Bounds on the magnetization of the ionic Hubbard model on the kagome strip at n = 1

Spin-½ electrons move on an infinite one-dimensional lattice with sites A, B, C, D and E in each cell. Each cell's bonds, with the far end's cell offset in brackets, are of three types:
  α (spokes): A–B, A–C, A–D, A–E, with t = 1
  β (edges): B–D, C–E, with t = 1.5
  γ (edges): D–B(1), E–C(1), with t = 1.5
Coordination numbers are 4 for A, and 3 for B, C, D and E.

  H = −Σ_bonds t T_ij + Σ_sites [U d_i + ε n_i],

with T_ij = Σ_σ (c†_iσ c_jσ + h.c.), n_i = n_i↑ + n_i↓ and d_i = n_i↑ n_i↓. Here U = 16; ε = 0.5 on A; ε = −0.5 on B, C, D and E. There is n = 1 electron per site. Let m be twice the total Sᶻ per site, and e(m) the lowest energy per site at that m. How large can m be in a ground state, with and without a field term −b m?

Bounds are rounded outwards (lower ones down, upper ones up), and the lines' intercepts down. Percentages come from the printed numbers, and the percentage of saturation is rounded up.

Lower bounds come from Anderson's argument. In a symmetry-averaged state equivalent terms have equal means, so one cell of H − μ Σ n_i − 2bSᶻ has the same mean as any cluster operator h with the same total coefficient for each type of term. That mean is at least the lowest level of h over all particle numbers. The equivalent sites are B ~ C ~ D ~ E. The coefficients are optimized on the sites A0 B0 D0 B1, and then on A0 B0 C0 D0 E0 B1 C1, there with T_ij and S_i·S_j allowed on further pairs (S_i the spin at i), in 3 s a point. Sites are named by position, so B1 is site B of cell 1. Upper bounds are from matrix-product states of bond dimension up to 56. The gap between the two is given relative to the energy 0.359 that the lowest trial state gains over uncorrelated sites, filled at random so as to minimize just the on-site terms. These have energy −0.300.

At m = 1/5, with sites numbered from 1 as listed, the coefficients on four sites, at μ = 8.25 and b = 0.08, round to
  h = −1.1 T_12 − 2.9 T_13 − 3 T_23 − 3 T_34 + 16 d_1 + 5.16 d_2 + 55.24 d_3 + 3.6 d_4 − 7.75 n_1 − 3.87 n_2 − 28.51 n_3 − 2.62 n_4 − 0.16 Sᶻ_1 − 0.24 Sᶻ_2 − 0.5 Sᶻ_3 + 0.1 Sᶻ_4.
With 0, 1, 2, … electrons the lowest levels are about 0.00, −29.85, −38.83, −42.55, −45.155, −44.54, −42.14, −33.54, −5.50. The proved minimum gives e ≥ [−45.1550 + 8.25 × 5 + 0.08]/5 = −0.765.

At m = 13/15, the coefficients on four sites, at μ = 8.79 and b = 0.73, round to
  h = −1.49 T_12 − 2.51 T_13 − 3 T_23 − 3 T_34 + 16 d_1 + 6.53 d_2 + 53.93 d_3 + 3.54 d_4 − 8.29 n_1 − 5.19 n_2 − 28.22 n_3 − 3.75 n_4 − 1.46 Sᶻ_1 − 1.56 Sᶻ_2 − 2.97 Sᶻ_3 − 1.31 Sᶻ_4.
The levels are about 0.00, −30.74, −39.86, −45.20, −49.104, −49.103, −47.67, −39.04, −10.90. The proved minimum gives e ≥ [−49.1042 + 8.79 × 5 + 0.73 × 13/3]/5 ≥ −0.399. A separate certificate, not shown, has less rounded coefficients, and its own minimum over all particle numbers gives −0.398.

The table's other lower bounds, including all those on 7 sites, come from separate certificates that are not shown. Unless stated otherwise, what follows uses the better lower bound in each row. Full polarization is m = 1. Each certificate holds at every m, as a line of slope b below e(m).
m | lower bound, 4 sites | lower bound, 7 sites | upper bound | gap | the better bound's line
0 | −0.772 | −0.739 | −0.659 | 22% | −0.739
1/5 | −0.765 | −0.735 | −0.654 | 23% | −0.751 + 0.08m
2/5 | −0.718 | −0.695 | −0.610 | 24% | −0.817 + 0.305m
3/5 | −0.593 | −0.579 | −0.527 | 14% | −0.997 + 0.696m
4/5 | −0.447 | −0.440 | −0.419 | 5.8% | −0.999 + 0.698m
13/15 | −0.398 | −0.394 | −0.380 | 3.9% | −0.999 + 0.698m
The fully polarized state is a single product state, with e(1) = −0.3 exactly.

Without a field, no line may lie above a trial energy at the ground state's m. Here the state with m = 0 reaches −0.659, so m ≤ (−0.659 + 0.997)/0.696 ≤ 0.49. That is 49% of saturation at most. By convexity and spin reversal e(0) is the minimum, so full polarization costs at least −0.300 + 0.659 = 0.359 and at most −0.300 + 0.739 = 0.439 per site. To beat the state with m = 13/15, saturation needs b ≥ (−0.300 + 0.380)/(2/15) ≥ 0.600.

In a field, m minimizes e − bm. A line a + sm and a trial value Φ of e − bm then require a + (s − b)m ≤ Φ.
  At b = 0.1 the state with m = 1/5 reaches −0.674, so m ≤ (−0.674 + 0.997)/(0.696 − 0.1) ≤ 0.55.
  At b = 0.3 the state with m = 2/5 reaches −0.730, so m ≤ (−0.730 + 0.997)/(0.696 − 0.3) ≤ 0.68.
  At b = 0.4 the state with m = 2/5 reaches −0.770, so m ≥ (−0.770 + 0.739)/(0 − 0.4) ≥ 0.07 and m ≤ (−0.770 + 0.997)/(0.696 − 0.4) ≤ 0.77.
  At b = 0.6 the state with m = 13/15 reaches −0.900, so m ≥ (−0.900 + 0.751)/(0.08 − 0.6) ≥ 0.28.

Convexity also brackets the field that holds a given m between chords (lower limits under 0.01 are left out):
  m = 1/5: b ≤ (−0.527 + 0.735)/0.4 ≤ 0.52
  m = 2/5: b ≤ (−0.300 + 0.695)/0.6 ≤ 0.66
  m = 3/5: b ≥ (−0.579 + 0.654)/0.4 ≥ 0.18 and b ≤ (−0.300 + 0.579)/0.4 ≤ 0.70
  m = 4/5: b ≥ (−0.440 + 0.527)/0.2 ≥ 0.43 and b ≤ (−0.300 + 0.440)/0.2 ≤ 0.70
  m = 13/15: b ≥ (−0.394 + 0.527)/(4/15) ≥ 0.49 and b ≤ (−0.300 + 0.394)/(2/15) ≤ 0.71